Kerr modes with frequency doubling on an infinite chain

The a are boson annihilation operators, with no limit on the numbers n = a†a. H is the sum of h over all shifts of the site numbers. Enclose the ground-state energy per site, e₀, for
  (a) h = −8a₁†a₁ + a₁†²a₁² − (4a₁² + a₂†²a₁ + h.c.)
  (b) h = −8a₁†a₁ + a₁†²a₁² − (6a₁² + a₂†²a₁ + h.c.)
  (c) h = 4a₁†a₁ + 3a₁†²a₁² − (6a₁² + 3a₂†²a₁ + h.c.)
  (d) h = a₁†a₁ + 3a₁†²a₁² − (4a₁² + 6a₂†²a₁ + h.c.)

(a) With |A|² = A†A, put each term that changes the n's into a square:
  (1/4)|4a₁ − a₂²|² = 4a₁†a₁ + (1/4)a₂†²a₂² − (a₂†²a₁ + h.c.)
  (1/3)|−12 + a₁²|² = 48 + (1/3)a₁†²a₁² − (4a₁² + h.c.)
Since a†²a² = n(n − 1), what is left, up to shifts, is −48 and a function of each whole number n:
  (5/12)n₁(n₁ − 1) − 12n₁ ≥ −185/2, at n₁ = 15
The squares are nonnegative, so adding all this gives e₀ ≥ −281/2 = −140.5.

For an upper bound, take coherent states with α = (3.5) in every cell, which replace each a and a† by its α. Then ⟨h⟩ = −8·12.25 + 150.0625 − 8·12.25 − 2·42.875 = −131.6875.

Hence −140.5 ≤ e₀ ≤ −131.6875, a gap of 6.7% of the trial energy's depth below the vacuum (at 0).

(b) Take
  (1/4)|4a₁ − a₂²|² = 4a₁†a₁ + (1/4)a₂†²a₂² − (a₂†²a₁ + h.c.)
  (1/2)|−12 + a₁²|² = 72 + (1/2)a₁†²a₁² − (6a₁² + h.c.)
What is left, up to shifts, is −72 and
  (1/4)n₁(n₁ − 1) − 12n₁ ≥ −150, at n₁ = 24
So e₀ ≥ −222.

For an upper bound, take coherent states with α = (4) in every cell. Then ⟨h⟩ = −8·16 + 256 − 12·16 − 2·64 = −192.

Hence −222 ≤ e₀ ≤ −192, a gap of 16% of the trial energy's depth below the vacuum (at 0).

(c) Take
  (3/2)|2a₁ − a₂²|² = 6a₁†a₁ + (3/2)a₂†²a₂² − (3a₂†²a₁ + h.c.)
  (1/3)|−9 + 2a₁²|² = 27 + (4/3)a₁†²a₁² − (6a₁² + h.c.)
What is left, up to shifts, is −27 and
  (1/6)n₁(n₁ − 1) − 2n₁ ≥ −7, at n₁ = 6
So e₀ ≥ −34.

For an upper bound, take coherent states with α = (2.2) in every cell. Then ⟨h⟩ = 4·4.84 + 3·23.4256 − 12·4.84 − 6·10.648 = −32.3312.

Hence −34 ≤ e₀ ≤ −32.3312, a gap of 5.2% of the trial energy's depth below the vacuum (at 0).

(d) Take
  2|3a₁ − a₂²|² = 18a₁†a₁ + 2a₂†²a₂² − (6a₂†²a₁ + h.c.)
  (1/3)|−12 + a₁²|² = 48 + (1/3)a₁†²a₁² − (4a₁² + h.c.)
What is left, up to shifts, is −48 and
  (2/3)n₁(n₁ − 1) − 17n₁ ≥ −117, at n₁ = 13
So e₀ ≥ −165.

For an upper bound, take coherent states with α = (3.5) in every cell. Then ⟨h⟩ = 12.25 + 3·150.0625 − 8·12.25 − 12·42.875 = −150.0625.

Hence −165 ≤ e₀ ≤ −150.0625, a gap of 10% of the trial energy's depth below the vacuum (at 0).